Three spinless fermions on a ring with a barrier

Three spinless fermions (ħ = m = 1) move in the continuum on a ring of circumference 6, with −3 ≤ x ≤ 3, in the potential v(x) = χ[−0.25, 0.25], where χ is 1 on its interval and 0 elsewhere. They have the softened dipolar repulsion w(r) = 0.5/(r² + 0.5625)^(3/2) along the chord r = (6/π)|sin(πΔx/6)|. E is the lowest level without flux. What does a flux Φ of half a quantum do?

Bounds, including those on w and one-particle levels, are rounded outwards (lower ones down, upper ones up). Tabulated gaps come from the printed numbers.

The lowest one-particle levels are:
Φ | orbital | free wavenumber | energy to first order in v | certified at least
0 | 1 | 0 | 0 + 0.083 | 0.057
0 | 2, 3 | ±(1/3)π | 0.548 + 0.083 ± 0.080 | 0.551, 0.704
0 | 4, 5 | ±(2/3)π | 2.193 + 0.083 ± 0.069 | 2.207, 2.351
½ | 1, 2 | ±(1/6)π | 0.137 + 0.083 ± 0.082 | 0.137, 0.269
½ | 3, 4 | ±(1/2)π | 1.234 + 0.083 ± 0.075 | 1.241, 1.394
Dropping w gives E ≥ 0.057 + 0.551 + 0.704 = 1.312, and w ≥ w(6/π) ≥ 0.057 for each of three pairs raises that to 1.483.

A preliminary trial state gives E ≤ 1.73. Bazley's inequality w ≥ P[P(w + c)⁻¹P]⁻¹P − c holds for any projection P and shift c > 0. If P keeps the orbital products with energy under the cutoff 1.73 + 3c, all others stay at or above 1.73, and a finite matrix gives the bound. Projected singly, the pairs in the orbitals (1,2,3), even or odd under exchange, would trade means for harmonic means:
pair | number | ⟨w⟩ | 1/⟨1/(w + 0.3)⟩ − 0.3
(1,2) odd | 1 | 0.316 − 0.207 ≈ 0.109 | 0.095
(1,3) odd | 1 | 0.298 − 0.180 ≈ 0.118 | 0.101
(2,3) odd | 1 | 0.263 − 0.068 ≈ 0.195 | 0.159
First order is about 1.312 + 0.109 + 0.118 + 0.195 ≈ 1.734. The cutoff 2.63 keeps one state and gives 1.669. The best trial state's main configurations in the first eight orbitals have these uncertified weights.
orbitals | energy | in that matrix's lowest state | in the best trial state
(1,2,3) | 0.057 + 0.551 + 0.704 = 1.312 | 1.0000 | 0.9981
(1,4,5) | 0.057 + 2.207 + 2.351 = 4.615 | left out | 0.0015
all others | – | under 0.0005 | 0.0004

Rayleigh–Ritz gives upper bounds, and gaps are relative to w's effect, 0.417.
c | cutoff | states | lower | upper | gap | time
0.3 | 2.63 | 1 | 1.669 | 1.737 | 16% | 20 ms
0.5 | 3.23 | 5 | 1.684 | 1.736 | 12% | 20 ms
1.5 | 6.23 | 15 | 1.7228 | 1.7306 | 1.9% | 20 ms
3 | 10.73 | 38 | 1.7277 | 1.7290 | 0.31% | 30 ms
7 | 22.73 | 140 | 1.72856 | 1.72873 | 0.041% | 40 ms
15 | 46.73 | 448 | 1.728663 | 1.728689 | 0.0062% | 90 ms
30 | 91.73 | 1327 | 1.728666 | 1.728688 | 0.0053% | 0.80 s
So 1.728666 ≤ E ≤ 1.728688. Even without w, the enclosures of the orbital energies would leave a gap of 2.0×10⁻⁵. The trial state has ⟨Σw⟩ ≈ 0.408 and largest natural occupations 1.000, 0.998, 0.998, 0.002.

The same method encloses the other state.
state | bound without w | main orbitals and weight | lower | upper | minus E
lowest level at Φ = ½ | 1.647 | (1,2,3), over 99% | 2.060384 | 2.060402 | [0.331696, 0.331736]
The flux raises the ground state by between 0.331696 and 0.331736.

Other repulsions give:
w | ground state at Φ = 0 | at Φ = ½ | shift
0.05/(r² + 0.5625)^(3/2) | [1.35566, 1.35569] | [1.69123, 1.69126] | [0.33554, 0.33560]
0.125/(r² + 0.5625)^(3/2) | [1.41866, 1.41869] | [1.75357, 1.75359] | [0.33488, 0.33493]
0.25/(r² + 0.5625)^(3/2) | [1.52289, 1.52292] | [1.85671, 1.85674] | [0.33379, 0.33385]
0.75/(r² + 0.5625)^(3/2) | [1.93110, 1.93114] | [2.26081, 2.26084] | [0.32967, 0.32974]